The saturation field of the spin-(½, 1, 3/2) XXZ period-three chain

Each cell n ∈ ℤ has spins aₙ, bₙ and cₙ of lengths ½, 1 and 3/2 (ħ = 1), and

H = H₀ − h Sᶻ_total, with H₀ = Σₙ [−(aˣₙbˣₙ + aʸₙbʸₙ) − 0.25 aᶻₙbᶻₙ + 0.5 (bˣₙcˣₙ + bʸₙcʸₙ + cᶻₙaᶻₙ₊₁) + 0.125 bᶻₙcᶻₙ + 2 (cˣₙaˣₙ₊₁ + cʸₙaʸₙ₊₁)].

Bracket h_sat, the least h at which the polarized state is a ground state.

Bounds are rounded outwards (lower ones down, upper ones up), but values after ≈ are rounded to the nearest.

The polarized state has ⟨H₀⟩ = −0.25 × 1/2 + 0.125 × 3/2 + 0.5 × 3/4 = 0.4375 per cell. A magnon (one spin lowered by a step) of momentum k costs an eigenvalue of h + T, where the Hermitian matrix T has

T_aa = −0.5, T_bb = −0.0625, T_cc = −0.375, T_ab = −0.5√2, T_ac = √3 e^(−ik), T_bc = 0.25√6.

With u = cos k, det(h + T) = h³ − 0.9375h² − (465/128)h − 1.5u + 141/256. This is h³ − 0.9375h² − (465/128)h − 243/256 at k = 0 and h³ − 0.9375h² − (465/128)h + 525/256 at k = π. Over all k, the largest root in h occurs at k = 0. Below it a magnon lowers the energy, so h_sat ≥ h₁ ≈ 2.52507.

For each spin let ν = s − Sᶻ and β = S⁺/√(2s). Then, summing the quadratic form over sites, H = const + β†(h + T)β + V, with

V = Σₙ [−0.25 ν(aₙ)ν(bₙ) + 0.125 ν(bₙ)ν(cₙ) + 0.5 ν(cₙ)ν(aₙ₊₁) + (h − 0.0625) ν(bₙ)(ν(bₙ) − 1)/2 + (h − 0.375) ν(cₙ)(ν(cₙ) − 1)/3].

Magnons attract through ν(aₙ)ν(bₙ), so h₁ might not suffice.

From above, H is the sum of the translates of

K = −(aˣ₂bˣ₂ + aʸ₂bʸ₂) − (1/4) aᶻ₂bᶻ₂ + (1/2) (bˣ₁cˣ₁ + bʸ₁cʸ₁ + cᶻ₁aᶻ₂) + (1/8) bᶻ₁cᶻ₁ + 2 (cˣ₁aˣ₂ + cʸ₁aʸ₂) − h[aᶻ₂ + (1/2) (bᶻ₁ + bᶻ₂) + cᶻ₁],

whose polarized state lies below all its states with 1, 2, 3 and 4 magnons beyond h ≈ 2.525431, 2.001, 1.627 and 1.330 respectively (no larger number needs more than the highest of these), so h_sat ≤ 2.52544. Adding to K the best terms that cancel between translates gives 2.52508.

So 2.52507 ≤ h_sat ≤ 2.52508, which is within 0.00001 of h₁. The upper bound comes from K with the best terms added, by a separate certificate that is not printed.

With coupling g on cᶻₙaᶻₙ₊₁, the cluster b₁…a₃ confirms each h₁ as h_sat to 0.00001:

g | h₁ | reached at
0.25 | 2.3076 | k = 0
0.75 | 2.7546 | k = 0
1 | 2.9957 | k = 0
1.5 | 3.5106 | k = 0
2 | 4.0648 | k = 0